A particle in a convex heptagon

The vertices are A(0, 0), B(3, 0), C(7, 4), D(6, 6), E(5, 6), F(2, 5) and G(1, 4). Bound the lowest eigenvalue λ of the continuum −∇² with hard walls.

Bounds are rounded outwards (lower ones down, upper ones up), and mean energies are rounded up. Gaps and errors come from the printed bounds.

Each side has a linear function d that vanishes on it, and a point's distance from it is d/|∇d|.

side | function | length | value at (3, 3) | length/distance
AB | d₁ = y | 3 | 3 | 1
BC | d₂ = y + 3 − x | 4√2 | 3 | 8/3
CD | d₃ = 18 − 2x − y | √5 | 9 | 5/9
DE | d₄ = 6 − y | 1 | 3 | 1/3
EF | d₅ = x + 13 − 3y | √10 | 7 | 10/7
FG | d₆ = x + 3 − y | √2 | 3 | 2/3
GA | d₇ = 4x − y | √17 | 9 | 17/9

The area is S = 26, the perimeter P = 20.593, and the last column adds up to Q = 8.5397. As d₂ + d₆ = 6, the inradius is R ≤ 6/(√2 + √2) ≤ 2.122. With j = 2.4048255… the first zero of J₀, the classical inequalities for convex regions give:

name | inequality | bound
Hersch | λ ≥ (π/2R)² | 0.5479
Makai | λ ≥ (πP/4S)² | 0.3869
Faber–Krahn | λ ≥ πj²/S | 0.6987
Pólya–Szegő | λ ≤ j²Q/2S | 0.9498
Pólya | λ ≤ (πP/2S)² | 1.548

Next, |∇ψ|² = (1/13)(2∂xψ + 3∂yψ)² + (1/13)(3∂xψ − 2∂yψ)². The longest chords in these directions are 2×(2, 3) (between E and (1, 0)) and (6/5)×(3, −2) (between G and (23/5, 8/5)). On a chord t×v, the squared derivative along v costs at least π²/t², so λ ≥ π²(1/52 + 25/468) ≥ 0.7170.

Barta's bound is the infimum of −∇²φ/φ for a positive φ. With φ = d₁^0.3 d₂^0.8 d₃^0.7 d₅^0.6 d₆^0.1 d₇^0.8 that ratio is

0.21/d₁² + 0.32/d₂² + 1.05/d₃² + 2.4/d₅² + 0.18/d₆² + 2.72/d₇² − 0.48/(d₁d₂) + 0.42/(d₁d₃) + 1.08/(d₁d₅) + 0.06/(d₁d₆) + 0.48/(d₁d₇) − 1.12/(d₂d₃) + 3.84/(d₂d₅) + 0.32/(d₂d₆) + 6.4/(d₂d₇) − 0.84/(d₃d₅) + 0.14/(d₃d₆) + 7.84/(d₃d₇) − 0.48/(d₅d₆) − 6.72/(d₅d₇) − 0.8/(d₆d₇).

Exact Bernstein coefficients on 13 triangles show it to be at least 0.547. At (3.2, 3.4), where d = (3.4, 3.2, 8.2, 2.6, 6, 2.8, 9.4), it is 0.5491. This bound is below Faber–Krahn's.

Crouzeix–Raviart elements prove λ₂ ≥ 1.55, so Temple's bound is mean − variance/(1.55 − mean). The trial states are d₁d₂d₃d₄d₅d₆d₇ times a polynomial. The mean energy and variance below belong to the polynomial that is best for Temple, and Rayleigh's upper bound has its own.

degree | terms | mean | variance | Temple | Rayleigh | gap/Rayleigh | time
0 | 1 | 1.187 | 0.800 | no bound | 1.187 | – | 5 ms
1 | 3 | 1.039 | 0.509 | 0.042 | 1.018 | 96% | 6 ms
2 | 6 | 0.9597 | 0.3696 | 0.3335 | 0.9253 | 64% | 8 ms
4 | 15 | 0.9456 | 0.30645 | 0.4385 | 0.8770 | 50% | 10 ms
6 | 28 | 0.9392 | 0.2575 | 0.5176 | 0.8628 | 40% | 20 ms
8 | 45 | 0.9225 | 0.21393 | 0.5815 | 0.8583 | 32% | 40 ms

Lehmann–Goerisch with 956 quintic finite-element functions gives 0.8556290 ≤ λ ≤ 0.8556300. Measured from the latter, Temple's error at degree 8 is about 100 times Rayleigh's. At E, with 161.6°, ψ grows as r^1.11, but these polynomials as r².